Weighted Anderson clusters for the spin-½ Heisenberg J₂–J₃ chain

Each site n ∈ ℤ has a spin Sₙ of length ½ (ħ = 1), and

H = Σₙ [Sₙ·Sₙ₊₂ + 0.5 Sₙ·Sₙ₊₃].

Bound the ground-state energy per site, e, by sharing each coupling among its copies in a finite cluster, equally and then optimally.

Gaps come from the printed, rounded bounds.

If the translates of K add up to H, then e is at least K's lowest level. All bounds are verified and rounded outwards. On S₁…S₄, equal shares give

K = (1/2) (S₁·S₃ + S₂·S₄ + S₁·S₄).

For total spin 0, with S₁ + S₂ of length 0 or 1, the matrix is [[0, −√3/8], [−√3/8, −3/4]]. The sectors of K begin at −(3 + 2√3)/8 ≈ −0.80801 for total spin 0 (2 multiplets), −0.479 for 1 (3) and 0.375 for 2 (1). So e ≥ −0.809.

On S₁…S₅, equal shares give

K = (1/3) (S₁·S₃ + S₂·S₄ + S₃·S₅) + (1/4) (S₁·S₄ + S₂·S₅).

The sectors of K begin at −(6 + √73)/24 ≈ −0.6060002 for total spin ½ (5 multiplets), −0.191 for 3/2 (4) and 0.375 for 5/2 (1). So e ≥ −0.60601.

The lowest multiplet has ⟨S₁·S₃⟩ = −0.48, ⟨S₂·S₄⟩ = −0.72 and ⟨S₃·S₅⟩ = −0.48. To first order, moving part of a positive coupling to a copy with a higher mean raises the level. Optimizing and rounding gives

K = 0.4 S₁·S₃ + 0.2 S₂·S₄ + 0.4 S₃·S₅ + 0.25 S₁·S₄ + 0.25 S₂·S₅.

The sectors of K begin at −0.576 for total spin ½, −0.286 for 3/2 and 0.375 for 5/2. So e ≥ −0.576.

Matrix-product states of bond dimension χ give e ≤ −0.339 (χ = 2), −0.449 (χ = 4), −0.463 (χ = 8), −0.472 (χ = 16) and −0.473 (χ = 32 to 48). The table has each cluster's lower bound with equal shares, that level's total spin, and the bound with optimized shares. A gap is the distance to −0.473 as a fraction of |e| ≈ 0.473.

cluster | states | equal shares | total spin | gap | optimized | gap | time
S₁…S₄ | 16 | −0.809 | 0 | 71% | −0.809 | 71% | 0.01 s
S₁…S₅ | 32 | −0.60601 | ½ | 28% | −0.576 | 22% | 0.02 s
S₁…S₆ | 64 | −0.585 | 0 | 24% | −0.548 | 16% | 0.02 s
S₁…S₇ | 128 | −0.572 | ½ | 21% | −0.525 | 11% | 0.03 s
S₁…S₈ | 256 | −0.570 | 0 | 21% | −0.516 | 9.1% | 0.2 s
S₁…S₉ | 512 | −0.533 | ½ | 13% | −0.506 | 7.0% | 0.2 s
S₁…S₁₀ | 1024 | −0.537 | 0 | 14% | −0.502 | 6.1% | 0.4 s
S₁…S₁₁ | 2048 | −0.529 | ½ | 12% | −0.496 | 4.9% | 0.5 s
S₁…S₁₂ | 4096 | −0.529 | 0 | 12% | −0.492 | 4.0% | 1 s
S₁…S₁₃ | 8192 | −0.511 | ½ | 8.0% | −0.490 | 3.6% | 2 s
S₁…S₁₄ | 16384 | −0.519 | 0 | 9.7% | −0.490 (unconverged) | 3.6% | 21 s

So −0.490 ≤ e ≤ −0.473. The lower bound comes from the row S₁…S₁₃, by a separate certificate that is not printed. Optimized, S₁…S₉ already beats the −0.511 of 13 spins with equal shares. On S₁…S₁₁ optimizing gains 0.033. With the rest kept equal, reweighting Sₙ·Sₙ₊₂ alone recovers 88% of the unrounded gain; Sₙ·Sₙ₊₃ alone, 18% (separate gains need not add up).

On S₁…S₁₃, the rounded shares below, listed from left to right, prove e ≥ −0.491. This cluster's −0.490 in the table above uses the shares before rounding. At the optimum, some state of the lowest level gives all copies of a term one mean. The means are uncertified.

term | copies' means at equal shares | new shares | common mean at the optimum | trial state
Sₙ·Sₙ₊₂ | −0.60, −0.64, −0.29, −0.24, −0.44, −0.58, −0.44, −0.24, −0.29, −0.64, −0.60 | 0.03, 0.05, 0.09, 0.11, 0.15, 0.14, 0.15, 0.11, 0.09, 0.05, 0.03 | −0.393 | −0.395
Sₙ·Sₙ₊₃ | −0.07, −0.11, −0.16, −0.14, −0.07, −0.07, −0.14, −0.16, −0.11, −0.07 | 0.02, 0.03, 0.05, 0.07, 0.08, 0.08, 0.07, 0.05, 0.03, 0.02 | −0.193 | −0.157

Periodic rings have the uncertified energies per site −0.4887 for 14 sites (inside [−0.490, −0.473]), −0.4644 for 15 (above) and −0.4714 for 16 (above).

With coupling J on Sₙ·Sₙ₊₃, the cluster S₁…S₅ has these rounded best shares. The upper bounds use χ ≤ 16.

J | equal-share bound | shares of Sₙ·Sₙ₊₂ | Sₙ·Sₙ₊₃ | e ≥ | e ≤
0.25 | −0.590 | 0.45, 0.1, 0.45 | 0.125, 0.125 | −0.533 | −0.446
0.75 | −0.677 | 0.28, 0.44, 0.28 | 0.375, 0.375 | −0.667 | −0.524
1 | −0.843 | 0.28, 0.44, 0.28 | 0.5, 0.5 | −0.834 | −0.597
1.5 | −1.191 | 0.25, 0.5, 0.25 | 0.75, 0.75 | −1.185 | −0.772